The order of levels in a cubic-plus-quartic potential in three dimensions

(a) A particle in three dimensions has H = −∇² + V with V = 2r⁴ + r³/2 (ħ²/2m = 1). Let E(n, ℓ) be the level with n radial nodes and angular momentum ℓ ≥ 0. Place E(1, 0) among the nodeless levels E(0, ℓ).
(b) As in (a), with V = 2r⁴ + 4r³.

Bounds are rounded outwards (lower ones down, upper ones up). Percentages come from the rounded numbers as printed.

(a) Sector ℓ = 0. Here ∇²ψ = ψ″ + 2ψ′/r, with weight r². Let ξ = P exp(−∫W dr) have one node. States that vanish at ξ's node form a subspace of codimension one, on which Barta's argument works on each side, so E(1, 0) ≥ inf U with U = Hξ/ξ = V + div W − W² + (2WP′ − ∇²P)/P and div W = W′ + 2W/r. W is chosen to cancel the pole, and primes mean d/dr. Take P = r − 4/5 and W = 3r − 23/20. Then
  2WP′ − ∇²P = 6r − 23/10 − 2/r = (6 + 5/(2r))(r − 4/5)
  V + div W − W² = 2r⁴ + r³/2 − 9r² + 69r/10 + 3071/400 − 23/(10r)
  U = 2r⁴ + r³/2 − 9r² + 69r/10 + 5471/400 + 1/(5r)
  r(U − 113/8) = 2r⁵ + r⁴/2 − 9r³ + 69r²/10 − 179r/400 + 1/5 = (32041/128000)(r − 160/179)² + 2r³(r − 9/8)² + 5r²(r − 369/320)² + 611r²/512000 ≥ 0
so E(1, 0) ≥ 113/8 > 14.12.

Take φ = r² e^(−5r) and the orthogonal χ = (r − 7/10)φ. Matrix elements are taken as (g, Hh) = ∫(g′h′ + Vgh). Averaging over the normalized φ², ⟨rⁿ⁺¹⟩/⟨rⁿ⟩ = (n + 7)/10, so ⟨1/r²⟩ = 10/3, ⟨1/r⟩ = 5/3, ⟨r⟩ = 7/10, ⟨r²⟩ = 14/25, ⟨r³⟩ = 63/125, ⟨r⁴⟩ = 63/125, ⟨r⁵⟩ = 693/1250 and ⟨r⁶⟩ = 2079/3125. Then
  (φ, Hφ) = ⟨2r⁴ + r³/2 + 25 − 20/r + 4/r²⟩ = 126/125 + 63/250 + 25 − 100/3 + 40/3 = 313/50
  (φ, Hχ) = ⟨2r⁵ − 9r⁴/10 − 7r³/20 + 25r − 85/2 + 20/r − 14/(5r²)⟩ = 693/625 − 567/1250 − 441/2500 + 35/2 − 85/2 + 100/3 − 28/3 = −1303/2500
  (χ, Hχ) = ⟨2r⁶ − 23r⁵/10 + 7r⁴/25 + 49r³/200 + 25r² − 65r + 225/4 − 91/(5r) + 49/(25r²)⟩ = 4158/3125 − 15939/12500 + 441/3125 + 3087/25000 + 14 − 91/2 + 225/4 − 91/3 + 98/15 = 31751/25000
  ‖χ‖² = ⟨r² − 7r/5 + 49/100⟩ = 14/25 − 49/50 + 49/100 = 7/100
The Ritz values solve (E − 313/50)(E − 31751/1750) = 1697809/437500, so E(0, 0) ≤ 21353/1750 − √((5199/875)² + 1697809/437500) < 5.95 and E(1, 0) ≤ 21353/1750 + √((5199/875)² + 1697809/437500) < 18.47.

Sector ℓ = 1, where ψ = rf(r) times a harmonic and the weight is r⁴. The state f = e^(−a²r²/2) has ⟨rⁿ⁺²⟩/⟨rⁿ⟩ = (n + 5)/(2a²) and ⟨r⟩ = 8/(3√π·a), and kinetic energy 5a²/2. So ⟨H⟩ = 5a²/2 + 35/(2a⁴) + 4/(√π·a³), which has a minimum near a = 1.59, and a = 5/3 gives E(0, 1) ≤ 125/18 + 567/250 + 108/(125√π) < 9.70.

Sector ℓ = 3, where ψ = r³f(r) times a harmonic and the weight is r⁸. Here H ≥ inf U with U = V + div W − W² and div W = W′ + 8W/r. For W = 8r/3,
  div W = 24 and W² = 64r²/9
  U = 2r⁴ + r³/2 − 64r²/9 + 24
  U − 149/8 = 2r⁴ + r³/2 − 64r²/9 + 43/8 = (r − 5/4)²(2r² + 11r/2 + 86/25) + 133r²/1800 + r/160 ≥ 0
so E(0, 3) ≥ 149/8 > 18.62.

So E(0, 1) < E(1, 0) < E(0, 3), with 14.12 ≤ E(1, 0) ≤ 18.47, a width of 42% of its numerical height above E(0, 0). These bounds don't place E(0, 2). Numerically (uncertified), E(1, 0) ≈ 15.493, E(0, 0) ≈ 5.135, E(0, 1) ≈ 9.544, E(0, 2) ≈ 14.490 and E(0, 3) ≈ 19.875.

(b) Sector ℓ = 0. Here ∇²ψ = ψ″ + 2ψ′/r, with weight r². The harmonic potential V₀ = 9r² has levels eₙ = 3(4n + 3). Since
  V − V₀ + 16/5 = 2r⁴ + 4r³ − 9r² + 16/5 = r(r − 1)²(2r + 8) + 5(r − 4/5)² ≥ 0
min–max gives E(1, 0) ≥ 21 − 16/5 = 89/5.

Take φ = r² e^(−5r) and the orthogonal χ = (r − 7/10)φ. Averaging over the normalized φ², ⟨rⁿ⁺¹⟩/⟨rⁿ⟩ = (n + 7)/10, so ⟨1/r²⟩ = 10/3, ⟨1/r⟩ = 5/3, ⟨r⟩ = 7/10, ⟨r²⟩ = 14/25, ⟨r³⟩ = 63/125, ⟨r⁴⟩ = 63/125, ⟨r⁵⟩ = 693/1250 and ⟨r⁶⟩ = 2079/3125. Then
  (φ, Hφ) = ⟨2r⁴ + 4r³ + 25 − 20/r + 4/r²⟩ = 126/125 + 252/125 + 25 − 100/3 + 40/3 = 1003/125
  (φ, Hχ) = ⟨2r⁵ + 13r⁴/5 − 14r³/5 + 25r − 85/2 + 20/r − 14/(5r²)⟩ = 693/625 + 819/625 − 882/625 + 35/2 − 85/2 + 100/3 − 28/3 = 1/125
  (χ, Hχ) = ⟨2r⁶ + 6r⁵/5 − 231r⁴/50 + 49r³/25 + 25r² − 65r + 225/4 − 91/(5r) + 49/(25r²)⟩ = 4158/3125 + 2079/3125 − 14553/6250 + 3087/3125 + 14 − 91/2 + 225/4 − 91/3 + 98/15 = 4013/2500
  ‖χ‖² = ⟨r² − 7r/5 + 49/100⟩ = 14/25 − 49/50 + 49/100 = 7/100
The Ritz values solve (E − 1003/125)(E − 4013/175) = 4/4375, so E(0, 0) ≤ 13543/875 − √((6522/875)² + 4/4375) < 8.03 and E(1, 0) ≤ 13543/875 + √((6522/875)² + 4/4375) < 22.94.

Sector ℓ = 1, where ψ = rf(r) times a harmonic and the weight is r⁴. The state f = e^(−a²r²/2) has ⟨rⁿ⁺²⟩/⟨rⁿ⟩ = (n + 5)/(2a²) and ⟨r⟩ = 8/(3√π·a), and kinetic energy 5a²/2. So ⟨H⟩ = 5a²/2 + 35/(2a⁴) + 32/(√π·a³), which has a minimum near a = 1.79, and a = 7/4 gives E(0, 1) ≤ 245/32 + 640/343 + 2048/(343√π) < 12.90.

Sector ℓ = 3, where ψ = r³f(r) times a harmonic and the weight is r⁸. Here H ≥ inf U with U = V + div W − W² and div W = W′ + 8W/r. For W = 7r/2,
  div W = 63/2 and W² = 49r²/4
  U = 2r⁴ + 4r³ − 49r²/4 + 63/2
  U − 149/6 = 2r⁴ + 4r³ − 49r²/4 + 20/3 = r(r − 7/6)²(2r + 26/3) + (21/4)(r − 91/81)² + 353/8748 ≥ 0
so E(0, 3) ≥ 149/6 > 24.83.

So E(0, 1) < E(1, 0) < E(0, 3), with 17.80 ≤ E(1, 0) ≤ 22.94, a width of 39% of its numerical height above E(0, 0). These bounds don't place E(0, 2). Numerically (uncertified), E(1, 0) ≈ 20.192, E(0, 0) ≈ 7.025, E(0, 1) ≈ 12.803, E(0, 2) ≈ 19.158 and E(0, 3) ≈ 25.976.